Handy–Bessis bounds for a superconducting island with Josephson energy −30 cos φ + 4 cos 3φ

A superconducting island has H = 4n² + V in units of its charging energy e²/2C, with V = −30 cos φ + 4 cos 3φ. The phase φ has period 2π, and n = −i d/dφ counts Cooper pairs, with no cut-off. V has local minima of −26.2 at φ ≈ ±0.361; a local minimum of 26.0 at φ = π; a local maximum of −26.0 at φ = 0; local maxima of 26.2 at φ ≈ ±2.78. Bound the lowest level, E₀.

Bounds, including derived ones, are rounded outwards (lower ones down, upper ones up). Widths come from the printed numbers.

The lowest state has no node, so cₜ = ∫ψ cos tφ dφ are the moments of a positive measure. For a test function h, (H − E)h = R with
  R = −4h″ + (−30 cos φ + 4 cos 3φ − E)h.
At E = E₀, ∫Rψ dφ = 0. Taking h = cos tφ gives
  2cₜ₊₃ − 15cₜ₊₁ + [4t² − E]cₜ − 15cₜ₋₁ + 2cₜ₋₃ = 0
With c₀ = 1, in terms of E, c₁ and c₂,
  c₃ = 0.25E + 7.5c₁
  c₄ = 7.5 − 2c₁ + 0.5Ec₁ + 6.5c₂
  c₅ = 1.875E + 62.75c₁ − 8c₂ + 0.5Ec₂
  c₆ = 55.25 − 4.5E + 0.125E² − 150c₁ + 7.5Ec₁ + 56.25c₂
  c₇ = (−3840 + 315E + 9438c₁ − 272Ec₁ + 4E²c₁ − 4288c₂ + 112Ec₂)/16

Their Toeplitz matrix must be positive. Where that fails, some h has R > 0, which the integral above forbids at E₀. At E = −24.6,
  h = 1.2 + cos φ
  h″ = −cos φ
  R = 14.52 − 7.4 cos φ − 13 cos 2φ + 4.8 cos 3φ + 2 cos 4φ
R is positive, with minimum 0.33 at φ ≈ ±0.396. As h > 0 too, the local energy E + R/h exceeds E, and E₀ > −24.6 (Barta).
At E = −21.57,
  h = 61.95 + 85 cos φ + 33 cos 2φ + 2.8 cos 3φ − cos 4φ − cos 5φ
  h″ = −85 cos φ − 132 cos 2φ − 25.2 cos 3φ + 16 cos 4φ + 25 cos 5φ
  R = 66.8615 − 116.05 cos φ + 90.81 cos 2φ − 71.004 cos 3φ + 57.43 cos 4φ − 40.57 cos 5φ + 20.6 cos 6φ − 2 cos 7φ − 2 cos 8φ
R is positive, with minimum 0.21 at φ ≈ ±0.568. Also h > 0, so E₀ > −21.57.
At E = −20,
  h = −50 − 100 cos φ − 40 cos 2φ − cos 3φ
  h″ = 100 cos φ + 160 cos 2φ + 9 cos 3φ
  R = 498 − 380 cos φ − 125 cos 2φ + 344 cos 3φ − 185 cos 4φ − 80 cos 5φ − 2 cos 6φ
R is positive, with minimum 48 at φ ≈ ±1.17. Here h changes sign at φ ≈ ±1.68. Kept only where h < 0, so that hR < 0, the test function is a trial state of energy below E, so E₀ < −20.
At E = −21.5,
  h = −56 − 86 cos φ − 30 cos 2φ − 3.3 cos 3φ + cos 4φ + cos 5φ
  h″ = 86 cos φ + 120 cos 2φ + 29.7 cos 3φ − 16 cos 4φ − 25 cos 5φ
  R = 79.4 − 121 cos φ + 44.5 cos 2φ + 21.25 cos 3φ − 52 cos 4φ + 46.5 cos 5φ − 21.6 cos 6φ + 2 cos 7φ + 2 cos 8φ
R is positive, with minimum 0.60 at φ ≈ ±0.276. Here h changes sign at φ ≈ ±2.21, so E₀ < −21.5.
The table has the best bounds found as more moments are used, each with an exactly checked h. Diagonalization guides the search for E. The interval's width is relative to the first excitation energy, E₁ − E₀ ≈ 11.7.

moments up to | largest parity block | E₀ | width | seconds
harmonic 4 | 3 | [−24.4, 0.1] | 2.1 | 0.03
harmonic 6 | 4 | [−22.4, −20.4] | 0.17 | 0.03
harmonic 8 | 5 | [−21.557, −21.512] | 0.0038 | 0.04
harmonic 10 | 6 | [−21.543, −21.5330] | 8.5×10⁻⁴ | 0.04
harmonic 12 | 7 | [−21.53788, −21.53770] | 1.5×10⁻⁵ | 0.05
harmonic 14 | 8 | [−21.5377942, −21.5377860] | 7.0×10⁻⁷ | 0.06
harmonic 16 | 9 | [−21.5377903, −21.5377899] | 3.4×10⁻⁸ | 0.07

E₀ is concave in the coefficient of cos 3φ in V, with slope ⟨cos 3φ⟩. The same method gives E₀ ≥ −21.63708 at 3.5 and E₀ ≥ −21.44537 at 4.5. The chords to E₀ ≤ −21.5377899 at 4 put ⟨cos 3φ⟩ in [0.184, 0.199], and diagonalization gives 0.192.

Let E* be the lowest level for V = −30 cos φ + 2 cos 3φ. With test functions h,
  R = −4h″ + (−30 cos φ + 2 cos 3φ − E)h
  cₜ₊₃ − 15cₜ₊₁ + [4t² − E]cₜ − 15cₜ₋₁ + cₜ₋₃ = 0
  c₃ = 0.5E + 15c₁
  c₄ = 15 − 4c₁ + Ec₁ + 14c₂
  c₅ = 7.5E + 239c₁ − 16c₂ + Ec₂
At E = −22.3,
  h = 12.4 + 14 cos φ + 7 cos 2φ + cos 3φ
  h″ = −14 cos φ − 28 cos 2φ − 9 cos 3φ
  R = 67.52 − 101.8 cos φ + 57.1 cos 2φ − 21.9 cos 3φ − cos 4φ + 7 cos 5φ + cos 6φ
R is positive, with minimum 1.3 at φ ≈ ±0.499. Also h > 0, so E* > −22.3.
At E = −21.7,
  h = −8 − 12.5 cos φ − 5 cos 2φ − cos 3φ
  h″ = 12.5 cos φ + 20 cos 2φ + 9 cos 3φ
  R = 12.9 − 11.25 cos φ + 1.5 cos 2φ + 1.3 cos 3φ + 2.5 cos 4φ − 5 cos 5φ − cos 6φ
R is positive, with minimum 0.36 at φ ≈ ±1.09. Here h changes sign at φ ≈ ±2.24, so E* < −21.7.
Moments up to harmonic 16 put E* in [−21.9748275, −21.9748274], and E* − E₀ in [−0.4370376, −0.4370371].